Temple and Schur bounds for Cu₆ as a sawtooth ring of 3 triangles

All 6 sites are Cu²⁺ (s = 1/2). H = Σ J Sᵢ·Sⱼ over 9 bonds (model values, cm⁻¹):
J = 20 on 1–2, 1–6, 2–3, 3–4, 4–5, 5–6
J = −10 on 1–3, 1–5, 3–5
Bound E(S), the lowest energy of total spin S, and find the ground state's spin.

Bounds are rounded outwards (lower ones down, upper ones up), and the squared elements w and the terms of Schur's sum are rounded up. Errors and differences come from the printed numbers.

With S(…) summing spins, H is H₀ = −10 S₁·S₅ + 20 S(1,5)·S₆ + 20 S(2,4)·S₃ plus V = 20 S₁·S₂ − 10 S₁·S₃ − 10 S₃·S₅ + 20 S₄·S₅. If S(1,5), S(1,5,6), S(2,4) and S(2,3,4) have spins a, b, c and d, H₀ has Kambe's levels ε = −15 a(a+1) + 10 b(b+1) − 10 c(c+1) + 10 d(d+1) − 7.5. Piece by piece,
  20 S₁·S₂ ≥ −20×(1/2)×(1/2 + 1) = −15
  −10 S₁·S₃ ≥ −10×(1/2)×(1/2) = −2.5
  −10 S₃·S₅ ≥ −10×(1/2)×(1/2) = −2.5
  20 S₄·S₅ ≥ −20×(1/2)×(1/2 + 1) = −15
So V ≥ −15 − 2.5 − 2.5 − 15 = −35.

By Weyl, a sector's nth level is at least its nth ε − 35; ρ is this bound for n = 2. Its first Kambe state has ⟨H⟩ = η ≥ E, where each bond of V adds J × projection factors × the dot product of the groups it joins. V's squared elements w to other states follow from 6j symbols, and only nonzero ones are listed. Temple gives E ≥ η − Σw/(ρ − η) if η < ρ. The Schur complement gives E ≥ L if L < ρ and Σ w/(ε − 35 − L) ≤ η − L.

S = 0, 5 multiplets: (a, b, c, d) = (1, 1/2, 1, 1/2) at ε = −42.5, (1, 1/2, 0, 1/2) at −22.5, (0, 1/2, 1, 1/2) at −12.5, (0, 1/2, 0, 1/2) at 7.5, …
  η = −42.5 + 20×(2/3)×(2/3)×(−3/4) − 10×(2/3)×(−1/3)×(−3/4) − 10×(−1/3)×(2/3)×(−3/4) + 20×(2/3)×(2/3)×(−3/4) = −355/6, between −59.167 and −59.166, and ρ = −57.5.
  To (0, 1/2, 0, 1/2) at 7.5: w = (20 + 20)²×1/16 = 100
  To (1, 3/2, 1, 3/2) at 17.5: w = (20 + 2×10 + 2×10 + 20)²×1/72 < 88.89
  Temple: E ≥ −59.167 − 188.89/1.666 ≥ −172.55, worse than Weyl's −77.5.
  Schur: L = −63.84 works, as 100/36.34 + 88.89/46.34 ≤ 2.752 + 1.919 = 4.671 ≤ 4.673.

S = 1, 9 multiplets: (a, b, c, d) = (1, 1/2, 1, 1/2) at ε = −42.5, (1, 1/2, 0, 1/2) at −22.5, (0, 1/2, 1, 1/2) at −12.5, (1, 1/2, 1, 3/2) at −12.5, …
  η = −42.5 + 20×(2/3)×(2/3)×(1/4) − 10×(2/3)×(−1/3)×(1/4) − 10×(−1/3)×(2/3)×(1/4) + 20×(2/3)×(2/3)×(1/4) = −665/18, between −36.945 and −36.944, and ρ = −57.5.
  To (1, 1/2, 1, 3/2) at −12.5: w = (20 + 2×10 + 2×10 + 20)²×2/81 < 158.1
  To (1, 3/2, 1, 1/2) at −12.5: w = (2×20 + 10 + 10 + 2×20)²×1/162 < 61.73
  To (0, 1/2, 0, 1/2) at 7.5: w = (20 + 20)²×1/144 < 11.12
  To (1, 3/2, 1, 3/2) at 17.5: w = (20 + 2×10 + 2×10 + 20)²×5/648 < 49.39
  Temple fails, as η ≥ ρ.
  Schur: L = −58.5 works, as 158.1/11 + 61.73/11 + 11.12/31 + 49.39/41 ≤ 14.373 + 5.612 + 0.359 + 1.205 = 21.549 ≤ 21.555.

S = 2, 5 multiplets: (a, b, c, d) = (1, 1/2, 1, 3/2) at ε = −12.5, (1, 3/2, 1, 1/2) at −12.5, (1, 3/2, 0, 1/2) at 7.5, (0, 1/2, 1, 3/2) at 17.5, …
  η = −12.5 + 20×(2/3)×(1/3)×(3/4) − 10×(2/3)×(1/3)×(3/4) − 10×(1/3)×(2/3)×(3/4) + 20×(1/3)×(2/3)×(3/4) = −55/6, between −9.167 and −9.166. The lowest ε is degenerate, so Weyl's E ≥ −47.5 stands.

Diagonalization certifies −62.501 ≤ E(0) ≤ −62.499. Errors from that upper end, relative to η − E ≈ −59.166 + 62.499 = 3.333, with Schur and Ritz keeping the lowest Kambe states exactly:
  Weyl: ≥ −77.5 (450%)
  Temple: ≥ −172.55 (3302%)
  1 to 3 states: ≥ −63.84 (40%), ≤ −59.166 (100%)
  4 states: ≥ −63.59 (33%), ≤ −60.63 (56%)
With the true second level, about −22.50, in place of ρ, Temple's formula would give −59.166 − 188.89/36.666 ≈ −64.32, an error of 55%.

For other spins Weyl gives E(3) ≥ −17.5 from (1, 3/2, 1, 3/2). So S = 0 is lowest, by between −58.5 + 62.499 = 3.999 and −36.944 + 62.501 = 25.557 cm⁻¹.